The hyperfine ground state of a vacancy with 18 nuclei

A spin 1/2, S₁, has H = Σ A S₁·I (model values, MHz) with 3 × ¹¹B (I = 3/2, A = 60), 6 × ¹¹B (I = 3/2, A = 15), 3 × ¹⁴N (I = 1, A = 4) and 6 × ¹¹B (I = 3/2, A = −1). Bound the lowest energy E₀.

Bounds are rounded outwards (lower ones down, upper ones up), term by term in the sums for δ. Errors come from the printed bounds.

E₀ is at least the sum of the minima of H's parts, and for spins a ≤ b a dot product lies between −a(b+1) and ab. Nucleus by nucleus, E₀ ≥ −3×60×(1/2)×(3/2 + 1) − 6×15×(1/2)×(3/2 + 1) − 3×4×(1/2)×(1 + 1) − 6×1×(1/2)×(3/2) = −354.

Call the groups' total spins S₂ to S₅. A star of bonds has no sign problem, so by Perron–Frobenius the ground state has each at its largest size, K = 3×3/2 = 9/2 for S₂, 6×3/2 = 9 for S₃, 3×1 = 3 for S₄ and 6×3/2 = 9 for S₅. Lieb–Mattis gives its total spin, S = |9/2 + 9 + 3 − 9 − 1/2| = 7. The collinear state gives E₀ ≤ −(1/2)×(60×9/2 + 15×9 + 4×3 + 1×9) = −213, and group by group E₀ ≥ −60×(1/2)×(9/2 + 1) − 15×(1/2)×(9 + 1) − 4×(1/2)×(3 + 1) − 1×(1/2)×9 = −252.5.

Slice the couplings into nested layers, each with one coupling to a sum of spins S(…):
  45 S₁·S₂ ≥ −45×(1/2)×(9/2 + 1) = −123.75
  11 S₁·S(2,3) ≥ −11×(1/2)×(27/2 + 1) = −79.75
  4 S₁·S(2,3,4) ≥ −4×(1/2)×(33/2 + 1) = −35
  −S₁·S₅ ≥ −1×(1/2)×9 = −4.5
So E₀ ≥ −243.

The negative couplings give at least −4.5, and the positive ones can be treated better. For spin 1/2 and A > 0 the ground state has every group up and the central spin down, mixed with single flip-flops. Its energy is −ΣAK/2 − δ, where the secular equation reads δ = Σ A²K/(2ΣAK + 2δ − A). Here 2ΣAK = 834 and A²K = 60²×9/2 = 16200, 15²×9 = 2025, 4²×3 = 48. The right side falls with δ, so upper and lower bounds alternate, starting from half the largest A:
  δ ≤ 30 gives δ ≥ 16200/834 + 2025/879 + 48/890 ≥ 19.42 + 2.3 + 0.05 = 21.77
  δ ≥ 21.77 gives δ ≤ 16200/817.54 + 2025/862.54 + 48/873.54 ≤ 19.82 + 2.35 + 0.06 = 22.23
  δ ≤ 22.23 gives δ ≥ 16200/818.46 + 2025/863.46 + 48/874.46 ≥ 19.793 + 2.345 + 0.054 = 22.192
  δ ≥ 22.192 gives δ ≤ 16200/818.384 + 2025/863.384 + 48/874.384 ≤ 19.796 + 2.346 + 0.055 = 22.197
So E₀ ≥ −4.5 − (834/4 + 22.197) = −235.197.

From above, couple spins of sizes a and b to c (a ⊗ b → c), step by step. In a coupled state Sᵢ acts as gᵢS(X) (projection theorem), with g = 1 at first. Joining X to Y adds the energy G times the product S(X)·S(Y), where G = Σ A gᵢgⱼ over the bonds between them:
  Align S(3,4) to 12: g = 1/4 for spin 3 and 3/4 for spin 9.
  S₁ with S₂, 1/2 ⊗ 9/2 → 4: product (20 − 0.75 − 24.75)/2 = −2.75, G = 60, energy −165; g scales by (0.75 − 2.75)/20 = −1/10 and 11/10.
  S(1,2) with S(3,4), 4 ⊗ 12 → 16: product (272 − 20 − 156)/2 = 48, G = 15×(−1/10)×(3/4) + 4×(−1/10)×(1/4) = −1.225, energy −58.8; g scales by (20 + 48)/272 = 1/4 and 3/4.
  S(1,2,3,4) with S₅, 16 ⊗ 9 → 7: product (56 − 272 − 90)/2 = −153, G = −1×(−1/40) = 0.025, energy −3.825.
So E₀ ≤ −165 − 58.8 − 3.825 = −227.625, with S = 7.

Diagonalizing 1678 states certifies −235.00 ≤ E₀ ≤ −234.99 MHz. Measured from the upper end, and relative to the 21.99 that it gains below the collinear state, the errors are 541% for nuclei, 80% for groups, 36% for layers, 0.94% for δ and 33% for the coupled state. At total Sᶻ = 7, ⟨Sᶻ⟩ ≈ −0.417 for S₁, 4.123 for S₂, 8.351 for S₃, 2.816 for S₄ and −7.872 for S₅, which add up to it apart from rounding.